Two-electron density-matrix bounds for the 4-pyridyl radical (C₅H₄N), (7e, 7o)

The model geometry is planar C2v, with these bond lengths in Å: C1–C2, C1–C5 1.37; C2–C3, C4–C5 1.40; C3–N, C4–N 1.31; C2–H1, C5–H4 1.08; C3–H2, C4–H3 1.08. Angles: C5–C1–C2 122°, C3–C2–C1 117°, H1–C2–C1 123°, H2–C3–C2 121°. H is the Coulomb Hamiltonian of 7 electrons in the 7 natural orbitals of a ²A₁ CASSCF/cc-pVDZ solution, with 17 inner orbitals (10 a₁, 7 b₂) kept full. This finite model is defined by its integrals in double precision, and its lower bounds say nothing about the continuum.

Orbitals (C2v labels; main atomic weights):
1 (b₁): π(C–C, C–N); C3/C4 2p 34%, C2/C5 2p 30%, N 2p 21%
2 (a₂): π(C2–C3, C4–C5); C2/C5 2p 50%, C3/C4 2p 49%
3 (b₁): π(C–C, C–N); N 2p 34%, C1 2p 32%, C2/C5 2p 21%
4 (a₁): on C1; C1 2p 75%, C1 2s 17%
5 (b₁): π*(C–C, C–N); C1 2p 35%, N 2p 28%, C3/C4 2p 20%
6 (a₂): π*(C2–C3, C4–C5); C3/C4 2p 50%, C2/C5 2p 49%
7 (b₁): π*(C–C, C–N); C2/C3/C4/C5 2p 67%, C1 2p 17%

The determinant Φ with occupations |2221000⟩ and unpaired spins up lies at −246.0586 hartree. E is H's lowest doublet eigenvalue, in millihartree (mEh) from there, and −E will be called the correlation energy. How closely does each positivity condition bound E, and what does it forbid?

Energy bounds are rounded outwards (lower ones down, upper ones up). The gaps and percentages that follow come from the printed numbers, and are rounded down where marked ≥.

⟨H⟩ is linear in the one- and two-electron density matrices (the moments), so its minimum under conditions that every state obeys is a lower bound, here certified in interval arithmetic. The minimizing moments are called the optimum. With annihilators a, occupations n = a†a and their total N, ⟨B†B⟩ ≥ 0 for any linear combination B of monomials aa (D), a†a† (Q) or a†a (G). For aaa (T1) or a†aa (T2), the three-electron terms cancel in ⟨B†B + BB†⟩ ≥ 0. With S_z = S = 1/2, the sum rules are ⟨X(N↑ − 4)⟩ = ⟨X(N↓ − 3)⟩ = ⟨XS₊⟩ = 0 for X = 1 or a†a. They fix 6 ↑↑, 12 ↑↓ and 3 ↓↓ electron pairs, and 3, 12 and 6 hole pairs. The 595 distinct moments fill blocks of these sizes.
operators | A₁ | A₂ | B₁ | B₂
D, Q, ΔS_z = 0 | 21 | 4 | 8 | 16
D, Q, ΔS_z = ±1 | 7 | 2 | 4 | 8
G, ΔS_z = 0 | 42 | 8 | 16 | 32
G, ΔS_z = ±1 | 21 | 4 | 8 | 16
T1, ΔS_z = ±1/2 | 27 | 48 | 48 | 24
T1, ΔS_z = ±3/2 | 7 | 12 | 8 | 8
T2, ΔS_z = ±1/2 | 88 | 158 | 172 | 72
T2, ΔS_z = ±3/2 | 27 | 48 | 48 | 24

H couples Φ by V = 108 mEh to a function with occupations |2111110⟩ that lies Δ = 719 above it, so those two alone reach about Δ/2 − √(V² + Δ²/4) = −16. Full CI (188 ²A₁ functions) gives a state Ψ with the leading weights |2221000⟩ 0.879, |2111110⟩ 0.030, |2021020⟩ 0.022, |2201200⟩ 0.020, |1211101⟩ 0.013, |1121011⟩ 0.012 and occupations 1.959, 1.902, 1.898, 1.000, 0.105, 0.099, 0.038. Ψ proves E ≤ −79.011 and is numerically exact, so a lower bound's gap to that is its own slack. Among cheaper upper bounds, CISD (57 functions) gives −73.1, CISDT (131 functions) gives −74.8 and CISDTQ (177 functions) gives −78.949, with excitations counted by orbital occupations.

In the ladder, Pauli caps each spin orbital at one electron. An eigenvalue is the least value of a condition's mean square over B with coefficients of norm 1, and the last column has those below −10⁻⁵ of the next two conditions, at each optimum.
conditions | E ≥ | gap | gap over −E | seconds | eigenvalues
D | −2161 | 2081.989 | 2635% | 0.3 | Q −2.5, G −8.8
D+Pauli | −1714 | 1634.989 | 2069% | 0.3 | Q −1.0, G −4.0
DQ | −595 | 515.989 | 653% | 0.4 | G −2.0, T1 −0.44
DG | −96.84 | 17.829 | 23% | 0.6 | Q −0.046, T1 −0.050
DQG | −92.38 | 13.369 | 17% | 0.6 | T1 −0.015, T2 −0.021
DQG+T1 | −82.66 | 3.649 | 4.6% | 1.1 | T2 −0.0030
DQG+T2 | −79.600 | 0.589 | 0.75% | 5.7 | T1 −0.00009
DQG+T1+T2 | −79.596 | 0.585 | 0.74% | 6.6 | –

D alone lets orbital 3 [π(C–C, C–N)] hold 3.30 electrons, and Pauli closes 21% of the D gap.

The D+Pauli optimum violates Q, for example on orbitals 1, 3 [π(C–C, C–N)] and 4 [on C1]. Take B₁ = a†₃↑a†₄↑ and B₂ = a†₁↑a†₄↑.
rounded mean of | Ψ | D+Pauli
B₁†B₁ = (1−n₃↑)(1−n₄↑) = 1 − n₃↑ − n₄↑ + n₃↑n₄↑ | 0.000 | 0.473
B₂†B₂ = (1−n₁↑)(1−n₄↑) = 1 − n₁↑ − n₄↑ + n₁↑n₄↑ | 0.000 | 0.177
B₁†B₂ = −(1 − n₄↑)a†₁↑a₃↑ | 0.000 | 1.130
In the last column the cross term's size exceeds the Cauchy–Schwarz limit √(0.473×0.177) = 0.289. For B = B₁ − B₂, ⟨B†B⟩ = 0.473 + 0.177 − 2×1.130 = −1.610, against 0.000 in Ψ. In all, Q closes 68% of the D+Pauli gap. Imposing this 2×2 block alone gives E ≥ −1612, or 9.1% of the gain from Q. All of Q on these 3 orbitals gives E ≥ −1400, or 28% of that gain.

The DQ optimum violates G, for example on orbitals 1, 3 [π(C–C, C–N)] and 4 [on C1]. Take B₁ = a†₁↓a₄↑ and B₂ = a†₃↓a₄↑.
rounded mean of | Ψ | DQ
B₁†B₁ = (1−n₁↓)n₄↑ = n₄↑ − n₁↓n₄↑ | 0.020 | 0.036
B₂†B₂ = (1−n₃↓)n₄↑ = n₄↑ − n₃↓n₄↑ | 0.050 | −0.094
B₁†B₂ = −n₄↑a†₃↓a₁↓ | 0.000 | −0.566
The last column's −0.094 for B₂ is already impossible, and the cross term makes it worse. For B = B₁ + B₂, ⟨B†B⟩ = 0.036 − 0.094 − 2×0.566 = −1.190, against 0.070 in Ψ. In all, G closes 97% of the DQ gap. Imposing this 2×2 block alone gains next to nothing. All of G on these 3 orbitals gives E ≥ −590, or 1.0% of the gain from G.

The DG optimum violates Q, for example on orbitals 2 [π(C2–C3, C4–C5)] and 6 [π*(C2–C3, C4–C5)]. Take B₁ = a†₆↑a†₆↓ and B₂ = a†₂↑a†₂↓.
rounded mean of | Ψ | DG
B₁†B₁ = (1−n₆↑)(1−n₆↓) = 1 − n₆↑ − n₆↓ + n₆↑n₆↓ | 0.929 | 0.934
B₂†B₂ = (1−n₂↑)(1−n₂↓) = 1 − n₂↑ − n₂↓ + n₂↑n₂↓ | 0.027 | 0.019
B₁†B₂ = a₆↓a₆↑a†₂↑a†₂↓ = a†₂↑a†₂↓a₆↓a₆↑ | −0.150 | −0.155
In the last column the cross term's size exceeds the Cauchy–Schwarz limit √(0.934×0.019) = 0.133. For B = B₁ + 5B₂, ⟨B†B⟩ = 0.934 + 25×0.019 − 10×0.155 = −0.141, against 0.104 in Ψ. In all, Q closes 25% of the DG gap. Imposing this 2×2 block alone gives E ≥ −96.75, or 2.0% of the gain from Q. All of Q on these 2 orbitals gives E ≥ −96.75, or 2.0% of that gain.

The DQG optimum violates T1, for example on orbitals 1 [π(C–C, C–N)], 2 [π(C2–C3, C4–C5)], 3 [π(C–C, C–N)], 5 [π*(C–C, C–N)] and 6 [π*(C2–C3, C4–C5)]. Take B₁ = a₃↑a₂↓a₁↓ and B₂ = a₆↑a₅↓a₁↓ (braces are anticommutators).
rounded mean of | Ψ | DQG
{B₁†, B₁} = n₁↓n₂↓n₃↑ + (1−n₁↓)(1−n₂↓)(1−n₃↑) = 1 − n₁↓ − n₂↓ − n₃↑ + n₁↓n₂↓ + n₁↓n₃↑ + n₂↓n₃↑ | 0.903 | 0.908
{B₂†, B₂} = n₁↓n₅↓n₆↑ + (1−n₁↓)(1−n₅↓)(1−n₆↑) | 0.019 | 0.003
{B₁†, B₂} = [n₁↓ + (1−n₁↓)]a†₂↓a†₃↑a₆↑a₅↓ = a†₂↓a†₃↑a₆↑a₅↓ | 0.087 | 0.091
In the last column the cross term's size exceeds the Cauchy–Schwarz limit √(0.908×0.003) = 0.052. For B = B₁ − 7B₂, ⟨B†B + BB†⟩ = 0.908 + 49×0.003 − 14×0.091 = −0.219, against 0.616 in Ψ. In all, T1 closes 73% of the DQG gap. Imposing this 2×2 block alone gives E ≥ −92.31, or 0.7% of the gain from T1. All of T1 on these 5 orbitals gives E ≥ −90.23, or 22% of that gain.

The DQG optimum violates T2, for example on orbitals 3 [π(C–C, C–N)], 6 [π*(C2–C3, C4–C5)] and 7 [π*(C–C, C–N)]. For B = a†₆↓a₇↑a₃↑, {B†, B} = n₃↑(1−n₆↓)n₇↑ + (1−n₃↑)n₆↓(1−n₇↑) = n₆↓ − n₃↑n₆↓ + n₃↑n₇↑ − n₆↓n₇↑ has the mean 0.009 in Ψ, but −0.007 in that optimum. In all, T2 closes 96% of the DQG gap. Imposing this inequality alone gives E ≥ −92.31, or 0.5% of the gain from T2. All of T2 on these 3 orbitals gives E ≥ −91.87, or 4.0% of that gain.

T2 closes 84% of the DQG+T1 gap. Its eigenvalue −0.0030 at that optimum belongs to B = 0.38 a†₅↑a₇↑a₁↓ + 0.37 n₇↑a₃↓ − 0.35 a†₅↑a₇↑a₃↓ + 0.20 n₁↓a₃↓ + 0.20 n₂↓a₃↓ + …

The optima's moments, here and above, are uncertified. In this selection, n with no arrow counts both spins, and S is an orbital's spin.
rounded mean of | Ψ | DQG+T1+T2 | DQG+T1 | DQG | DQ
n₁ | 1.959 | 1.959 | 1.958 | 1.949 | 1.054
n₂ | 1.902 | 1.900 | 1.891 | 1.888 | 1.016
n₃ | 1.898 | 1.896 | 1.887 | 1.886 | 1.023
n₄ | 1.000 | 1.000 | 1.002 | 1.001 | 1.000
n₅ | 0.105 | 0.107 | 0.116 | 0.117 | 0.982
n₆ | 0.099 | 0.100 | 0.109 | 0.110 | 0.986
n₇ | 0.038 | 0.039 | 0.038 | 0.049 | 0.939
a†₆↑a†₆↓a₂↓a₂↑ | −0.150 | −0.150 | −0.152 | −0.148 | 0.100
a†₅↑a†₅↓a₃↓a₃↑ | −0.142 | −0.142 | −0.144 | −0.138 | 0.150
a†₅↑a†₅↓a₁↓a₁↑ | −0.044 | −0.045 | −0.048 | −0.070 | −0.007
S₃·S₆ | −0.022 | −0.022 | −0.022 | −0.025 | 0.074
S₂·S₅ | −0.022 | −0.022 | −0.022 | −0.025 | 0.066

So −79.596 ≤ E ≤ −79.011. CISD provably holds at least 73.1/92.38 ≥ 79.1% of the correlation energy by DQG, and 73.1/79.596 ≥ 91.8% by DQG+T1+T2.